Lower bounds from smaller clusters, for K⁺ K⁺ d̄ π⁻

Four point charges move in continuous three-dimensional space, with H = Σ pᵢ²/2mᵢ + Σᵢ<ⱼ qᵢqⱼ/rᵢⱼ and ħ = 1. Particles 1 to 4 are d̄, K⁺, K⁺, π⁻, with charges −1, +1, +1, −1 and masses 17.75, 4.672, 4.672, 1.321 in muon masses, so that energies are in muonic hartree. Only Coulomb forces act, and nothing decays. E is the bottom of the spectrum, at zero total momentum, with identical particles symmetric in space. Labels such as 12 name groups of particles. Bound E by splitting H.

Bounds are rounded outwards (lower ones down, upper ones up), with the hydrogen molecules' inverse masses rounded down. Gaps, and percentages of them, come from the printed numbers.

If H is split into pieces, E is at least the sum of their ground energies. An attraction −g/r with kinetic energy νk²/2, where the momentum k is conjugate to the separation, has the ground energy −g²/(2ν). An isolated pair has ν = 1/mᵢ + 1/mⱼ:
attracting pairs | g | ν | energy alone
12, 13 | 1 | 1/17.75 + 1/4.672 | −1.849
24, 34 | 1 | 1/4.672 + 1/1.321 | −0.5149

Drop the repulsions (14, 23) and divide each particle's kinetic energy equally among its attractions. Rounded down, the pairs get ν₁₂ = ν₁₃ = 0.1351; ν₂₄ = ν₃₄ = 0.4855, so E ≥ −½[2 × 1/0.1351 + 2 × 1/0.4855] ≥ −9.4617. Better, particle 1 gives 0.5 to 12 and 0.5 to 13; 2 gives all to 12; 3 gives all to 13; 4 gives 0.5 to 24 and 0.5 to 34. Then ν₁₂ = ν₁₃ = 0.2422; ν₂₄ = ν₃₄ = 0.3785, and E ≥ −½[2 × 1/0.2422 + 2 × 1/0.3785] ≥ −6.7709.

At zero total momentum p₁ can be eliminated, and any combination Σcₙpₙ with cⱼ − cᵢ = 1 (and c₁ = 0) is conjugate to the separation of i and j. A semidefinite program picks
k₁₂ = p₂ + 0.128p₃ + 0.352p₄, ν₁₂ = 0.252
k₁₃ = 0.128p₂ + p₃ + 0.352p₄, ν₁₃ = 0.252
k₂₄ = −0.152p₂ + 0.053p₃ + 0.848p₄, ν₂₄ = 0.521
k₃₄ = 0.053p₂ − 0.152p₃ + 0.848p₄, ν₃₄ = 0.521
To three decimals, Σνk² is 0.27p₂² + 0.27p₃² + 0.812p₄² + 0.112p₂·p₃ + 0.113p₂·p₄ + 0.113p₃·p₄, and twice the kinetic energy is 0.27p₂² + 0.27p₃² + 0.813p₄² + 0.113p₂·p₃ + 0.113p₂·p₄ + 0.113p₃·p₄. Unrounded, the latter minus the former is positive semidefinite. So E ≥ −½[2 × 1/0.252 + 2 × 1/0.521] ≥ −5.8877.

A triple can also keep part of a repulsion. Each takes a positive part of the kinetic form, which fixes its three ν (rounded here, with their shares of the isolated values; the rest of each is spent in triples that lack that pair). Its energy is at least inf (hφ)/φ for its Hamiltonian h and any φ > 0 (Barta). Here log φ is a polynomial of 255 terms in compactified distances, and Bernstein expansions verify the infimum. With optimized shares:
123: potential −0.71/r₁₂ − 0.71/r₁₃ + 0.77/r₂₃, with ν₁₂ = 0.1767 (65%), ν₁₃ = 0.1767 (65%), ν₂₃ = 0.2067 (48%). Its pair 12 alone would have −1.426, and the triple is above −1.44253.
124 (and likewise 134): potential −0.29/r₁₂ − 0.59/r₂₄ + 0.5/r₁₄, with ν₁₂ = 0.09257 (34%), ν₂₄ = 0.34854 (36%), ν₁₄ = 0.11268 (14%). Its pair 24 alone would have −0.4994, and the triple is above −0.50406.
234: potential −0.41/r₂₄ − 0.41/r₃₄ + 0.23/r₂₃, with ν₂₄ = 0.4783 (49%), ν₃₄ = 0.4783 (49%), ν₂₃ < 0.0001. Its pair 24 alone would have −0.1757, and the triple is above −0.31636.
So E ≥ −1.44253 − 2 × 0.50406 − 0.31636 ≥ −2.7671.

Alternatively, keep all six forces. At each distance R of its nuclei, a hydrogen molecule's electrons lie above the clamped curve W(R), which includes 1/R and is bounded below separately. Let −ε(s) be the resulting lower bound on the nuclear motion sk²/2 + W, so that ε(0) = 1.1746. Reversing all charges, let 2 and 3 play the molecule's electrons, with an inverse mass of at least a = 0.214, and keep only the relative motion of 1 and 4, whose inverse masses, rounded down, add up to ν = 0.81333. Scaling gives s = ν/a ≥ 3.8, and E ≥ −ε/a = −1.0118/0.214 ≥ −4.7281. Better, give a share θ of the whole potential to this molecule, with a = 0.2128, and the rest to a second, of opposite charges, in which 1 and 4 play the electrons, with inverse mass b = 0.05633. What is left lets the nuclei vibrate with s = (0.81333 − 2b)/a ≥ 3.2 and (0.428 − 2a)/b ≥ 0.042. So E ≥ −1.0118θ²/a − 1.1168(1 − θ)²/b, whose maximum, near θ = 0.807, is at least −3.8350. The value ε = 1.0118 isn't set by the well, but is all that is proved about W beyond R = 170.

From above, 200 correlated Gaussians give E ≤ −2.4586, in ball arithmetic. Relative to that energy:
pieces | E ≥ | gap | seconds
pairs, equal shares | −9.4617 | 285% | –
pairs, tuned shares | −6.7709 | 175% | –
pairs, mixed momenta | −5.8877 | 139% | 0.02
triples | −2.7671 | 13% | 70
one hydrogen molecule | −4.7281 | 92% | –
two hydrogen molecules | −3.8350 | 56% | –
Thus −2.7671 ≤ E ≤ −2.4586, from the row for triples. Triples close 91% of the gap that pairs leave.

The rest is uncertified. The triples' own trial energies add up to −2.7341, so up to about 11% of their gap comes from bounding them, and the rest from the splitting. With the repulsions dropped, the best triples would give about −5.78. In the Gaussian state the repulsion is 0.808 (14) and 1.19 (23), or 58% of the pairs' gap of 3.4291. Each triple's mean in that state exceeds its bound. The last column is the loss, relative to |E|, of the best splitting without that triple and its copies.
triple | mean | excess, over all copies | loss without it
123 | −1.39575 | 0.04678 | 48%
124 (×2) | −0.42299 | 0.16214 | 40%
234 | −0.21691 | 0.09945 | 9.4%

The relaxations' optimal ⟨1/r⟩, beside the Gaussian state's:
pairs | coupling | pairs' optimum | triples' optimum | Gaussians
12, 13 | −1 | 3.97 | 2.4 | 2.54
14 | +1 | dropped | 0.54 | 0.808
23 | +1 | dropped | 0.73 | 1.19
24, 34 | −1 | 1.92 | 0.97 | 0.911